19 electrons with spin and two valleys in a two-dimensional parabolic dot

N = 19 electrons with spin and two valleys have H = Σ½(pᵢ² + rᵢ²) + ΣV(rᵢⱼ) on ℝ², in oscillator units, with V = 2/r for each of 171 pair distances r. E is the ground-state energy.

Bounds are rounded outwards (lower ones down, upper ones up). Gaps come from the printed numbers.

Filling shells gives 4 × 1 + 8 × 2 + 7 × 3 = 41 for V = 0, of which 40 is internal. Keeping fractions x of the internal kinetic energy and y of the trap leaves 40√(xy).

Tangent: convexity in r² gives 1/r ≥ 3/(2 × 3.5) − r²/(2 × 3.5³). Over 171 pairs that uses 19 × 2/3.5³ = 0.88630 of the trap, so E ≥ 1 + 40√0.11370 + 513/3.5, at least 161.05.

Pairs: give them 0.9 of the kinetic energy and 0.99 of the trap, as 1.8p²/19 + 0.99r²/38 + 2/r each. Its levels are certified to be at least 0.9748 if even and 0.9835 if odd, and the Young diagram [4⁴,3] allows the most even pairs, (171 − 9)/2 = 81. So E ≥ 1 + 40√(0.1 × 0.01) + 81 × 0.9748 + 90 × 0.9835 ≥ 169.73. Giving them everything, as Hall and Post do, yields 169.94, which is better.

Onsager: centre a countercharge 19 on the centre of mass, ρ = 0, with surface density ∝ √(4.65² − ρ²). In the plane its potential is at least 14.25π(1 − ρ²/43.245)/4.65, and its self-energy is 108.3π/4.65. Spreading each electron on a sphere of radius 4.65/√57 costs at most √57/4.65. As field energy is positive, ΣV + 0.89050 × ½Σρᵢ² ≥ 2 × (109.753 − 30.849) up to rounding, so E ≥ 1 + 40√0.10950 + 157.808, at least 172.04.

From above, average the C(12, 7) determinants of least quanta at internal frequency Ω. By relative quanta q, with 1/r in units of √(πΩ/2):
q | pairs | ⟨1/r⟩ | product
0 | 4077/88 | 1 | 46.330
1 | 1535/22 | 1/2 | 34.886
2 | 639/22 | 1/2 | 14.523
3 | 245/11 | 3/8 | 8.352
4 | 315/88 | 3/8 | 1.342
The sum is 105.433, so the energy is 1 + 20(Ω + 1/Ω) + 264.281√Ω, and Ω = 0.27 gives E ≤ 217.80.

Relative to the shift 217.80 − 41, the gaps are 32% for the tangent, 27% for pairs and 26% for Onsager, so 172.04 ≤ E ≤ 217.80.

For other N:
N | free | tangent point | tangent bound | radius | Onsager | Ω | upper
9 | 14 | 2.8 | 45.08 | 3.75 | 42.88 | 0.32 | 60.77
18 | 38 | 3.45 | 147.03 | 4.6 | 155.90 | 0.27 | 198.79
20 | 44 | 3.6 | 175.57 | 4.75 | 188.80 | 0.27 | 237.52
38 | 112 | 4.4 | 516.76 | 5.8 | 596.85 | 0.23 | 702.50